Zero-point isotope shift between ¹³⁰Te³⁵Cl and ¹³⁰Te³⁷Cl

The ²Π state of ¹³⁰Te³⁵Cl, not rotating and with electron spin ignored, is modelled in cm⁻¹ on the whole line by

H = −1.37665 d²/dx² + V, V = 26740y² + 200y³ + 1000y⁴ − 500y⁵, y = 1 − e⁻ˣ < 1.

Here x = 1.5(r − 2.334) for a bond length r in Å, and the reduced mass 27.5522 u gives the kinetic coefficient K = 1.37665. V was fitted to CCSD(T)/def2-TZVPP energies from 2.13 to 2.64 Å (rms error 0.5 cm⁻¹ about its unrounded minimum) and made to keep a single well outside that range; the rounded numbers define H.

For ¹³⁰Te³⁷Cl (reduced mass 28.7771 u) V is the same and K = 1.31805. With E(K) the lowest eigenvalue, bound Δ = E(1.37665) − E(1.31805), and the rms spread of r in ¹³⁰Te³⁵Cl. All claims are about this model, not about experiment.

Bounds, including derived ones and any figure marked "at least", are rounded outwards (lower ones down, upper ones up). Percentages of Δ come from the printed bounds, and ⟨V⟩ is the printed upper bound less the kinetic energy.

Sturm's theorem gives V ≥ 26739(y + 1.5×10⁻⁵)² − 0.02, a Morse curve, so at each K used below

E(K) ≥ 1.000015√(26739K) − K/4 − 0.02.

This is 191.4986 for ¹³⁰Te³⁵Cl and 187.3853 for ¹³⁰Te³⁷Cl. The state exp(−px − be⁻ˣ) has kinetic energy Kp/2. For ¹³⁰Te³⁵Cl, p = 138.9 and b = 139.4 give 95.6083425 and ⟨V⟩ ≈ 95.9522384, so E ≤ 191.5605809, with energy variance 0.02610. For ¹³⁰Te³⁷Cl, p = 142 and b = 142.5 give 93.5815500 and ⟨V⟩ ≈ 93.8639793, so E ≤ 187.4455293, with energy variance 0.02350. From V ≥ 26700y², the next levels are at least 572 and 559.8. Temple's inequality subtracts 0.02610/380.44 and 0.02350/372.35, leaving the lower bounds 191.5605122 and 187.4454661.

Subtracting gives 4.05 ≤ Δ ≤ 4.18 with the Morse bound. But H is linear in K, so E(K) is concave, and the slope Δ/0.0586 lies between those of chords reaching a distance h further out on either side, to fictitious masses. Errors in E are then multiplied by 0.0586/h, while curvature costs more as h grows. With h = 0.05, the Morse formula gives E(1.42665) ≥ 194.9393 and E(1.26805) ≥ 183.8026, so

(194.9393 − 191.5605809)/0.05 ≤ Δ/0.0586 ≤ (187.4455293 − 183.8026)/0.05, or 3.95 ≤ Δ ≤ 4.27.

The table repeats this with three grades of bound on E, each also calculated at the fictitious masses. The last multiplies the trial state by a sextic in y (4 ms per mass), which gives [191.5605319, 191.5605320] and [187.4454862, 187.4454863] for the two real ones.

Δ from | Morse | Temple | Temple, 7 functions
subtraction | [4.05, 4.18] | [4.11498, 4.11512] | [4.1150456, 4.1150458]
h = 0.7 | [3.6, 5.0] | [3.6, 5.0] | [3.6, 5.0]
h = 0.2 | [3.91, 4.35] | [3.93, 4.34] | [3.93, 4.34]
h = 0.05 | [3.95, 4.27] | [4.03, 4.21] | [4.03, 4.21]
h = 0.01 | [3.69, 4.52] | [4.06, 4.17] | [4.06, 4.17]
h = 0.003 | [2.8, 5.4] | [4.066, 4.165] | [4.068, 4.163]

With the Morse bound, subtraction (3.2% of Δ) beats the best chords (7.8%, at h = 0.05). With Temple's, subtraction (0.0034% of Δ) beats the best chords (2.4%, at h = 0.003). With 7 functions, subtraction (4.9×10⁻⁶% of Δ) beats the best chords (2.3%, at h = 0.003). The table's best ends give 4.1150456 ≤ Δ ≤ 4.1150458 cm⁻¹. The harmonic rule √26740·(√1.37665 − √1.31805) = 4.12794 is too high by at least 0.012; less the Morse term 0.0586/4 it is 4.11329, too low by at least 0.0017.

The slope dE/dK is ⟨−d²/dx²⟩. Chords to K = 1.37665 ± 0.001, with 11 functions, put it between 69.452 and 69.478, so Heisenberg's inequality gives Var x ≥ 1/(4·69.478). In the other direction, the sum rule Σₙ(Eₙ − E₀)|x₀ₙ|² = 1.37665 gives Var x ≤ 1.37665/(E₁ − E₀). From V ≥ 26800y² − 3, E₂ ≥ 948, and Lehmann's method with 10 functions proves E₁ − E₀ ≥ 381.156. Dividing by the scale 1.5 Å⁻¹, the rms spread of r in ¹³⁰Te³⁵Cl lies in [3.9990, 4.0066] pm. A grid solution has 4.0030 pm, with 0.36% of the sum rule beyond n = 1 (both uncertified). The harmonic value 3.99309 pm is too low by at least 0.0059 pm.

Gaps and ratios use the printed bounds unless stated. Intermediate decimals and uncertified values are each rounded from full precision.